An exciton in a polarizable monolayer in a magnetic field

The Rytova–Keldysh attraction with screening length r₀ = 1 is v = ∫₀^∞ e^(−t) dt/√(r² + t²). In excitonic units the relative motion in the continuum plane has H = −½∇² + V, with V = −v + 0.005r² for equal masses and zero pseudomomentum in a field B = 0.2. Enclose E, the third level with angular momentum m = 1.

Bounds are rounded outwards (lower ones down, upper ones up), and coefficients so as to lower each tangent and raise the parabola. Gaps and percentages come from the printed numbers.

On radial functions, with measure r dr, H = −½(d²/dr² + (1/r)d/dr) + 0.5/r² + V. Near 0, v ≈ ln(1.123/r) + r, and far out v ≈ 1/r − 1/r³. Since V ≥ −1/r, the Coulomb level with two nodes, n = 7/2, gives E ≥ −1²/(2·3.5²) = −2/49. V is convex in 1/r, so it lies above its tangent at r = 5.2, 0.396 − 2.328/r. Hence E ≥ 0.396 − 2.328²/(2·3.5²) ≥ 0.1747. V is concave in r², so it lies below the parabola −0.1975 + 0.006179r² that touches at r = 7.4. Its frequency is ω = √0.012358, so E ≤ −0.1975 + 6ω ≤ 0.4695.

Some values, each from the unrounded v:
r | r·v | V | tangent | parabola
0.2 | 0.379 | −1.90 | −11.2 | −0.197
0.7 | 0.673 | −0.960 | −2.93 | −0.194
2 | 0.881 | −0.421 | −0.768 | −0.173
3 | 0.930 | −0.265 | −0.380 | −0.142
5 | 0.968 | −0.0687 | −0.0696 | −0.0430
7 | 0.982 | 0.105 | 0.0634 | 0.105
10 | 0.991 | 0.401 | 0.163 | 0.420
20 | 0.998 | 1.95 | 0.280 | 2.27
30 | 0.999 | 4.47 | 0.318 | 5.36

Temple's E ≥ ⟨H⟩ − variance/(ρ − ⟨H⟩) needs a floor ρ under all but three levels of m = 1. The tangent at r = 6, with n = 9/2, gives 0.5333 − 3.097²/(2·4.5²) ≥ 0.2964, which is below E. Counting nodes in a staircase below V gives ρ = 0.598.

Lehmann's and Ritz's bounds from r (1 + αr)exp(−αr), with a geometric sequence of α chosen afresh in each row. The moments (uncertified) are Ritz's, and the variance is that of the mixture with the highest Temple bound. Gaps are relative to the last ⟨v⟩.
functions | first α | ratio | ⟨r⟩ | ⟨v⟩ | variance | lower | upper | gap/⟨v⟩ | seconds, given the α
3 | 0.63 | 1.2 | 7.24 | 0.237 | 0.039 | 0.20 | 0.46 | 1.2 | 0.02
4 | 0.7 | 1.2 | 7.36 | 0.206 | 0.016 | 0.331 | 0.425 | 0.44 | 0.02
5 | 0.7 | 1.3 | 6.98 | 0.212 | 0.010 | 0.356 | 0.411 | 0.26 | 0.02
7 | 0.5 | 1.2 | 6.52 | 0.219 | 0.0024 | 0.3833 | 0.3932 | 0.046 | 0.03
10 | 0.6 | 1.2 | 6.54 | 0.216 | 5.7e-4 | 0.3894 | 0.3912 | 0.0084 | 0.04
14 | 0.4 | 1.2 | 6.55 | 0.215 | 3.9e-5 | 0.39076 | 0.39093 | 7.9e-4 | 0.06
19 | 0.3 | 1.2 | 6.55 | 0.215 | 2.5e-5 | 0.390825 | 0.390921 | 4.5e-4 | 0.08

So 0.390825 ≤ E ≤ 0.390921. Half of the variance comes from r < 7.4 with three functions, and from r < 8.6 with 19. Relative to ⟨v⟩, the earlier lower bounds fall short of the best upper one by 201% (Coulomb) and 101% (tangent).

Varying r₀:
r₀ | tangent | parabola | lower | upper
0.35 | 0.1699 | 0.4677 | 0.36933 | 0.36947
0.7 | 0.1723 | 0.4686 | 0.38168 | 0.38184
1 | 0.1747 | 0.4695 | 0.39082 | 0.39093
1.4 | 0.1788 | 0.4713 | 0.40111 | 0.40132
2.8 | 0.1926 | 0.4787 | 0.42764 | 0.42797